Freezing one spin at a time: a lower bound for a C₁₃H₁₃ cation with one hexagon in the Hubbard model

The neutral parent is C₁₃H₁₃, with the SMILES [CH2]C(=C)C=CC(=C)c1ccccc1. Its 13 carbons, numbered in that order, have one π orbital each, and the 13 bonds are 1–2–3, 4–5–6–7, 8–9–10–11–12–13, 2–4, 6–8 and 8–13. The Hamiltonian is H = −t Σ hᵢⱼ + U Σ nᵢ↑nᵢ↓, where hᵢⱼ = Σσ (c†ᵢσ cⱼσ + h.c.) hops along a bond. Here t = 1 and U = 2, so energies are in units of t.

We bound E₀, the lowest energy of this finite lattice model with 12 π electrons, from below using only 13×13 matrices.

Bounds are rounded outwards (lower ones down, upper ones up), unless marked “about”. Gaps and percentages come from the printed numbers.

The Hückel levels are ±2.230, ±1.889, ±1.552, ±1, ±0.906, ±0.478 and 0, so 12 free electrons close a shell below a gap of 0.478. Minimizing the one-body part and the interaction separately gives about −16.11. From above, the best determinant found, with Sᶻ = 1, gives −10.588 and a matrix-product state of bond dimension 200 gives E₀ ≤ −11.339, a correlation energy of 0.751.

Every multiplet has a state with six electrons of each spin. Write H = H↑ + H↓, where H↑ has the up spins' one-body terms and half of the interaction. The down electrons don't move in H↑ (a Falicov–Kimball model), so its minimum is found by freezing them on six atoms, raising those by 1, and filling the lowest six levels. H↓ has the same minimum. There are 1,716 patterns, in 764 symmetry classes, and all were bounded in interval arithmetic in 0.07 s. These are the lowest eight and the highest two. A bond is cut if just one of its ends holds a frozen electron.

frozen on | equivalent patterns | bonds cut | moving electrons there | energy ≥
{1, 3, 4, 9, 11, 13} | 1 | 10 | 1.46 | −6.1147
{1, 3, 4, 6, 9, 13} | 1 | 11 | 1.48 | −6.1043
{1, 3, 4, 6, 9, 11} | 2 | 11 | 1.49 | −6.1019
{1, 3, 4, 6, 10, 12} | 1 | 11 | 1.51 | −6.0836
{1, 3, 4, 8, 10, 12} | 1 | 11 | 1.51 | −6.0801
{1, 3, 7, 8, 10, 12} | 1 | 10 | 1.51 | −6.0782
{1, 3, 6, 9, 11, 13} | 1 | 11 | 1.52 | −6.0717
{1, 3, 4, 6, 8, 10} | 2 | 10 | 1.55 | −6.0622
{2, 9, 10, 11, 12, 13} | 1 | 5 | not unique | −5.2450
{8, 9, 10, 11, 12, 13} | 1 | 1 | not unique | −5.1021

With {1, 3, 4, 9, 11, 13} frozen, the filled levels are −2.014, −1.469, −1.256, −0.618, −0.542 and −0.215, and the next is 1.000. Before rounding, the filled levels add up to the table's first energy, so E₀ ≥ 2×(−6.1147) = −12.2294. That closes 81% of the distance from −16.11 to the upper bound and leaves 119% of the correlation energy.

Nothing yet makes the frozen and the moving electrons share one density, as the two spins do at Sᶻ = 0 in any multiplet. Adding Σ wᵢ(nᵢ↑ − nᵢ↓) to H↑ and subtracting it from H↓ leaves H unchanged, and keeps the halves mirror images. A moving electron now pays wᵢ and a frozen one −wᵢ. The table gives mean densities per spin and atom for the pattern above, each rounded on its own, and tuned values of w, with w₁ = 0.

equivalent atoms | frozen | moving | trial state | w
1, 3 | 1 | 0.14 | 0.32 | 0
2 | 0 | 0.65 | 0.43 | 0.17
4 | 1 | 0.27 | 0.49 | 0.12
5 | 0 | 0.69 | 0.47 | 0.12
6 | 0 | 0.48 | 0.49 | 0.14
7 | 0 | 0.69 | 0.49 | 0.07
8 | 0 | 0.66 | 0.50 | 0.16
9, 13 | 1 | 0.30 | 0.50 | 0.14
10, 12 | 0 | 0.69 | 0.50 | 0.15
11 | 1 | 0.30 | 0.50 | 0.15

lowest patterns now | bonds cut | filled levels' sum ≥ | Σw over the pattern | energy ≥
{1, 2, 5, 8, 10, 12} | 11 | −5.1386 | 0.75 | −5.8886
{1, 3, 4, 8, 10, 12} | 11 | −5.3060 | 0.58 | −5.8860
{1, 3, 4, 9, 11, 13} | 10 | −5.3355 | 0.55 | −5.8855
{1, 4, 6, 9, 11, 13} | 12 | −5.1930 | 0.69 | −5.8830
{1, 2, 5, 7, 8, 10} | 10 | −5.2128 | 0.67 | −5.8828
{1, 3, 4, 6, 9, 11} | 11 | −5.3319 | 0.55 | −5.8819

So E₀ ≥ 2×(−5.8886) = −11.7772, and the gap shrinks by 51%, to 58% of the correlation energy. For other U and electron numbers N the same steps give:

U | N | a lowest pattern at w = 0 | bonds cut | E₀ ≥ | with tuned w | E₀ ≤ (determinant)
−4 | 12 | {2, 5, 7, 8, 10, 12} | 13 | −32.600 | −32.389 | −30.031
0.5 | 12 | {1, 3, 4, 9, 11, 13} | 10 | −14.936 | −14.770 | −14.675
4 | 12 | {1, 3, 4, 9, 11, 13} | 10 | −9.949 | −9.387 | −6.872
8 | 12 | {1, 3, 4, 9, 11, 13} | 10 | −7.566 | −7.000 | −4.234
16 | 12 | {1, 3, 4, 9, 11, 13} | 10 | −5.734 | −5.330 | −2.978
2 | 10 | {1, 3, 4, 5, 7} | 5 | −13.223 | −12.109 | −11.004
2 | 14 | {2, 5, 6, 7, 8, 10, 12} | 10 | −10.230 | −9.778 | −8.588